A vacancy with 15 nuclei, in a field

An electron spin 1/2 has H = 1000 Sᶻ + Σ A S·I (model values, MHz) with 6 × ¹¹B (I = 3/2, A = 60), 3 × ¹⁴N (I = 1, A = 50), 3 × ¹⁴N (I = 1, A = 4) and 3 × ¹⁴N (I = 1, A = 2). Bound the lowest energy E at M = Sᶻ + Σ Iᶻ = −15/2, −1/2 and 25/2.

Bounds are rounded outwards (lower ones down, upper ones up), and the pieces' minima and the coefficients in Hψ/ψ are rounded down. Gains and percentages come from the printed bounds.

A star of bonds has no sign problem, so by Perron–Frobenius each group's total spin K is maximal in the lowest state, K = (9, 3, 3, 3). Give each a piece A S·K + βSᶻ − μm, with m = Sᶻ + Kᶻ. These sum to H − μM if Σβ = 1000 + 3μ, and then E ≥ μM + the sum of their minima. Their lower Breit–Rabi levels are −A/4 − μm − ½√(A²(K+½)² + 2Aβm + β²), or AK/2 ± β/2 − μm in the stretched states m = ±(K+½). With μ = 0, β = (562, 391, 31, 16) gives E ≥ −565.905 − 277.668 − 22.078 − 11.282 = −876.933 at every M.

Barta's bound is E ≥ min Hψ/ψ for any ψ > 0, with the off-diagonal elements made negative. View a group as 2K qubits with n up, and take ψ = Π zⁿ. To the diagonal energy, flip-flops add −Σ|A|z(2K − n)/2 with the electron up, and −Σ|A|n/(2z) with it down.

M = −15/2. The basis state Sᶻ = −1/2, Kᶻ = (2, −3, −3, −3) gives E ≤ −(1000 + 60×2 − 50×3 − 4×3 − 2×3)/2 = −476. With μ = −24 the minima are:
  A = 60, β = 709, at m = −1/2: −15 − 12 − ½√(570² − 42540 + 709²) ≥ −470.013
  A = 50, β = 248, at m = −3/2: −12.5 − 36 − ½√(175² − 37200 + 248²) ≥ −165.685
  A = 4, β = −11, at m = −5/2: −1 − 60 − ½√(14² + 220 + 11²) ≥ −72.587
  A = 2, β = −18, at m = −5/2: −0.5 − 60 − ½√(7² + 180 + 18²) ≥ −72.258
So E ≥ −470.013 − 165.685 − 72.587 − 72.258 + 180 = −600.543. With z = (1.37, 0.928, 0.04, 1), Hψ/ψ is at least:
  electron up, Σn = 10: −739.48 + 71.1n₁ + 48.2n₂ + 2.08n₃ + 2n₄, least at (0, 0, 4, 6): −719.16
  electron down, Σn = 11: −146 − 51.898n₁ − 51.94n₂ − 52n₃ − 2n₄, least at (0, 5, 6, 0): −717.7
So E ≥ −719.16 by Barta. Diagonalizing 485 states certifies [−588.583, −588.582], with ⟨Kᶻ⟩ ≈ (−0.21, −0.91, −3.00, −3.00).

M = −1/2. The basis state Sᶻ = −1/2, Kᶻ = (9, −3, −3, −3) gives E ≤ −(1000 + 60×9 − 50×3 − 4×3 − 2×3)/2 = −686. With μ = −19 the minima are:
  A = 60, β = 678.3, at m = 9/2: −15 + 85.5 − ½√(570² + 366282 + 678.3²) ≥ −465.987
  A = 50, β = 283, at m = 3/2: −12.5 + 28.5 − ½√(175² + 42450 + 283²) ≥ −179.681
  A = 4, β = −5.6, at m = −5/2: −1 − 47.5 − ½√(14² + 112 + 5.6²) ≥ −57.711
  A = 2, β = −12.7, at m = −5/2: −0.5 − 47.5 − ½√(7² + 127 + 12.7²) ≥ −57.183
So E ≥ −465.987 − 179.681 − 57.711 − 57.183 + 9.5 = −751.062. With z = (2.2, 1.3, 1, 1), Hψ/ψ is at least:
  electron up, Σn = 17: −1255 + 96n₁ + 57.5n₂ + 4n₃ + 2n₄, least at (0, 5, 6, 6): −931.5
  electron down, Σn = 18: −146 − 43.637n₁ − 44.231n₂ − 4n₃ − 2n₄, least at (12, 6, 0, 0): −935.03
So E ≥ −935.03 by Barta. Diagonalizing 685 states certifies [−740.359, −740.358], with ⟨Kᶻ⟩ ≈ (5.00, 0.94, −3.00, −3.00).

M = 25/2. The basis state Sᶻ = −1/2, Kᶻ = (9, 3, 3, −2) gives E ≤ −(1000 + 60×9 + 50×3 + 4×3 − 2×2)/2 = −849. With μ = −1.1 the minima are:
  A = 60, β = 551, at m = 17/2: −15 + 9.35 − ½√(570² + 562020 + 551²) ≥ −551.205
  A = 50, β = 386, at m = 5/2: −12.5 + 2.75 − ½√(175² + 96500 + 386²) ≥ −272.487
  A = 4, β = 30, at m = 5/2: −1 + 2.75 − ½√(14² + 600 + 30²) ≥ −18.842
  A = 2, β = 29.7, at m = −3/2: −0.5 − 1.65 − ½√(7² − 178.2 + 29.7²) ≥ −15.870
So E ≥ −551.205 − 272.487 − 18.842 − 15.870 − 13.75 = −872.154. With z = (8.876, 10.85, 147.1, 295.3), Hψ/ψ is at least:
  electron up, Σn = 30: −9811.54 + 296.28n₁ + 296.25n₂ + 296.2n₃ + 296.3n₄, least at (18, 6, 6, 0): −923.8
  electron down, Σn = 31: −146 − 33.38n₁ − 27.305n₂ − 2.014n₃ − 1.004n₄, least at (18, 6, 6, 1): −923.758
So E ≥ −923.8 by Barta. Diagonalizing 140 states certifies [−860.8913, −860.8912], with ⟨Kᶻ⟩ ≈ (8.99, 3.00, 3.00, −2.00).

Each bound's distance from the upper end of E's enclosure, relative to that end's gain below the basis state. The last two bounds optimize a log ψ that is quadratic in the n's:
M | gain | pieces | Barta | quadratic, lower | quadratic, upper
−15/2 | 112.582 | 11% | 116% | −588.70 (0.10%) | −588.582 (<0.01%)
−1/2 | 54.358 | 20% | 358% | −740.84 (0.89%) | −740.357 (<0.01%)
25/2 | 11.8912 | 95% | 529% | −863.79 (24%) | −860.8911 (<0.01%)